Gap of a deformed AKLT model on a decorated cubic lattice

Put a spin 3 on each vertex of degree 6 of the cubic lattice (the hubs), and 2 spins 1 along each edge. Ω is the valence-bond state with one spin-½ singlet on each bond, and with its amplitudes multiplied by √6/3 for each spin 1 in the state Sᶻ = 0. H sums, over neighbouring pairs, the projector on their states that never occur in Ω, which is its unique ground state. Bound the gap Δ on all large tori.

All bounds and ranges are rounded outwards (lower limits down, upper ones up).

A star is a hub with ℓ sites on each leg. Its zero-energy states are labelled by a free spin ½ at the end of each leg. Their Gram matrix is the hub's symmetrizer, with each site multiplying its leg's σᶻ by −1/2 and σˣ, σʸ by −1/4. Normalized to mean 1, it has the eigenvalues
ℓ = 1: 1215/1792 (×5), 6681/8960 (×9), 3699/4480 (×18), 5813/4480 (×10), 1455/896 (×2), 1093/448 (×2), and others in between
ℓ = 2: 0.9322 (×5), 0.9373 (×9), 0.9474 (×5), 1.097 (×10), 1.114 (×2), 1.324 (×2), and others in between

Neighbouring stars share 2ℓ − 2 sites. Let δ be the cosine of the least nonzero angle between their zero-energy spaces, which such Gram matrices determine. The projectors P on the stars' excited states obey {P,P′} ≥ −δ(P + P′), and other pairs commute. So ΣP has a gap of at least 1 − 6δ:
ℓ | shared sites b | (1/2)ᵇ, for comparison | δ ≤ | 1 − 6δ ≥ | seconds
2 | 2 | 0.250 | 0.25 | −0.5 | 19

Upper bound. Act on Ω with Σ(−1)ⁱuᵢOᵢ over the spins 1 of one edge, which by symmetry gives a state orthogonal to it. On that edge and its two hubs, Ω is an unknown mixture within 36 zero-energy states, so the trial energy lies between the extreme eigenvalues of a problem of that size:
O | u | trial energy
Sᶻ | 1, 1 | 0.174 to 0.531
S⁺ | 1, 1 | 0.365 to 0.804

So Δ ≤ 0.531, and these stars overlap too little to prove a gap.